Ground-state phase diagram of the Ising model on the rock-salt lattice

The infinite rock-salt lattice consists of the integer points (x, y, z), of type A where x + y + z is even and B where it is odd, with metric R² = x² + y² + z². Each site has a spin σ = ±1, and H = Σ J σᵢσⱼ, counting each pair once, with couplings labelled by symmetry class.

class | R² | example | pairs per site
1 | 1 | (0,0,0) to (1,0,0), A–B | 3
2′ | 2 | (1,0,0) to (0,1,0), B–B | 3
3 | 3 | (0,0,0) to (1,1,1), A–B | 4

Bound the ground-state energy per site, E₀, for all real J₁, J₂′ and J₃.

With spatial averages C = ⟨σᵢσⱼ⟩, the energy per site is E = 3J₁C₁ + 3J₂′C₂′ + 4J₃C₃. An inequality that holds in every state of a small cluster can be averaged over all the cluster's symmetry images. That makes it a linear constraint on these moments in any configuration, periodic or not. Below, a, b, c, … are the values on a cluster's sites, in order, and brackets give the classes of their pairs.

On the right triangle a (0,0,0), b (1,0,0), c (0,1,0) [ab, ac in class 1; bc in 2′], ⟨(b+c−a)²⟩ = 3 − 4C₁ + 2C₂′ ≥ 1, as the sum is odd, so L₁ = 1 − 2C₁ + C₂′ ≥ 0.
On the right triangle a (0,0,0), b (1,0,0), c (1,1,1) [ab in 1; bc in 2′; ac in 3], (a−b+c)² ≥ 1 gives L₂ = 1 − C₁ − C₂′ + C₃ ≥ 0.
On the sites of L₂, (b+c−a)² ≥ 1 gives L₃ = 1 − C₁ + C₂′ − C₃ ≥ 0.
On the sites of L₂, (a+b−c)² ≥ 1 gives L₄ = 1 + C₁ − C₂′ − C₃ ≥ 0.
On the sites of L₂, (a+b+c)² ≥ 1 gives L₅ = 1 + C₁ + C₂′ + C₃ ≥ 0.
On the sites of L₁, (a+b+c)² ≥ 1 gives L₆ = 1 + 2C₁ + C₂′ ≥ 0.
On a (0,0,0), b (1,0,0), c (0,1,0), d (0,0,1), e (1,1,1) [ab, ac, ad in 1; bc, bd, be, cd, ce, de in 2′; ae in 3], ⟨(b+c+d+e−a)²⟩ = 5 − 6C₁ + 12C₂′ − 2C₃ ≥ 1, so L₇ = 2 − 3C₁ + 6C₂′ − C₃ ≥ 0.
On the sites of L₇, ⟨(a+b+c+d+e)²⟩ = 5 + 6C₁ + 12C₂′ + 2C₃ ≥ 1, so L₈ = 2 + 3C₁ + 6C₂′ + C₃ ≥ 0.

These enclose a polytope with 6 vertices. As E is linear, its least value at a vertex bounds E₀ from below.

vertex | k with Lₖ = 0 | C₁ | C₂′ | C₃ | E
I | 1, 2, 3, 4 | 1 | 1 | 1 | 3J₁ + 3J₂′ + 4J₃
II | 2, 4, 5, 6 | −1 | 1 | −1 | 3J₂′ − 3J₁ − 4J₃
III | 1, 2, 5, 7, 8 | 1/3 | −1/3 | −1 | J₁ − J₂′ − 4J₃
IV | 3, 4, 6, 7, 8 | −1/3 | −1/3 | 1 | 4J₃ − J₁ − J₂′
V | 1, 3, 7 | 1/2 | 0 | 1/2 | (3J₁ + 4J₃)/2
VI | 5, 6, 8 | −1/2 | 0 | −1/2 | (−3J₁ − 4J₃)/2

Periodic structures realize these:
I: σ = +1 everywhere.
II: σ = +1 on type A and σ = −1 on type B.
III: σ = −1 only where y ≡ 0 mod 2 (4-site cell).
IV: σ = −1 only where x + z ≡ 0 mod 2 (4-site cell).
V: σ = −1 only at (1,0,0), with periods (2,0,0), (0,2,0), (0,0,2) (8-site cell).
VI: σ = +1 only at (1,0,0), (0,1,0), (0,0,1), with periods (2,0,0), (0,2,0), (0,0,2) (8-site cell).

As all 6 are realized, the bound is always exact. A realized vertex is a ground state wherever no adjacent vertex (in brackets) is lower:
I: 3J₁ + 4J₃ ≤ 0 (II), J₁ + 2J₂′ + 4J₃ ≤ 0 (III), J₁ + J₂′ ≤ 0 (IV), 3J₁ + 6J₂′ + 4J₃ ≤ 0 (V).
II: 3J₁ + 4J₃ ≥ 0 (I), J₁ ≥ J₂′ (III), J₁ + 4J₃ ≥ 2J₂′ (IV), 3J₁ + 4J₃ ≥ 6J₂′ (VI).
III: J₁ + 2J₂′ + 4J₃ ≥ 0 (I), J₂′ ≥ J₁ (II), 4J₃ ≥ J₁ (IV), J₁ + 2J₂′ + 12J₃ ≥ 0 (V), 2J₂′ + 4J₃ ≥ 5J₁ (VI).
IV: J₁ + J₂′ ≥ 0 (I), 2J₂′ ≥ J₁ + 4J₃ (II), J₁ ≥ 4J₃ (III), 5J₁ + 2J₂′ ≥ 4J₃ (V), 2J₂′ ≥ J₁ + 12J₃ (VI).
V: 3J₁ + 6J₂′ + 4J₃ ≥ 0 (I), J₁ + 2J₂′ + 12J₃ ≤ 0 (III), 4J₃ ≥ 5J₁ + 2J₂′ (IV).
VI: 6J₂′ ≥ 3J₁ + 4J₃ (II), 5J₁ ≥ 2J₂′ + 4J₃ (III), J₁ + 12J₃ ≥ 2J₂′ (IV).

The last table starts from the box in which each moment has its own range, and admits the Lₖ by cluster size. It counts the region's vertices and those that a structure realizes. The searches whose results were kept took 0.01 s, with candidate clusters and inequalities already listed.

inequalities | vertices | realized | relative volume
none | 8 | 2 | 5.40
up to 3 sites | 5 | 4 | 1.20
up to 5 sites | 6 | 6 | 1.00